A sum of squares for three coupled anharmonic coordinates

A particle in three dimensions has H = −∇² + V with V = 2x⁴ + 9x²y² + 2y²z² + 9z⁴ + y²/2 (ħ²/2m = 1). E₀ is its lowest energy. Enclose E₀ between a sum of squares and a Gaussian.

Bounds are rounded outwards (lower ones down, upper ones up). Gaps and percentages come from the rounded numbers as printed.

For any real vector field W, H = ΣAᵢ†Aᵢ + U with Aᵢ = ∂ᵢ + Wᵢ and U = V + div W − |W|². So E₀ ≥ min U.

W = (2x/3, 2y/3, 2z/3) has div W = 2 and |W|² = 4x²/9 + 4y²/9 + 4z²/9, so
  U = 2x⁴ + 9x²y² + 2y²z² + 9z⁴ − 4x²/9 + y²/18 − 4z²/9 + 2
    = 2(x² − 1/9)² + 9(z² − 2/81)² + 9x²y² + 2y²z² + y²/18 + 1436/729
and E₀ ≥ 1436/729 > 1.96.

W = (4x/3, 2y/3, 2z) has div W = 4 and |W|² = 16x²/9 + 4y²/9 + 4z², so
  U = 2x⁴ + 9x²y² + 2y²z² + 9z⁴ − 16x²/9 + y²/18 − 4z² + 4
    = 2(x² − 4/9)² + 9(z² − 2/9)² + 9x²y² + 2y²z² + y²/18 + 256/81
and E₀ ≥ 256/81 > 3.16.

Upper bound. Let ψ² be Gaussian with variances (α, β, δ) and mean 0, so that its kinetic energy is 1/(4α) + 1/(4β) + 1/(4δ). Here ⟨V⟩ = 6α² + 9αβ + 2βδ + 27δ² + β/2. With α = 1/4, β = 1/4 and δ = 1/6, E₀ ≤ (1 + 1 + 3/2) + (3/8 + 9/16 + 1/12 + 3/4 + 1/8) = 259/48 < 5.40.

So 3.16 ≤ E₀ ≤ 5.40, a gap of 43% of the zero-point energy. Numerically (uncertified) E₀ ≈ 5.238. On the same scale the lower bounds 1.96 and 3.16 miss it by 63% and 40%, and the upper by 3.1%.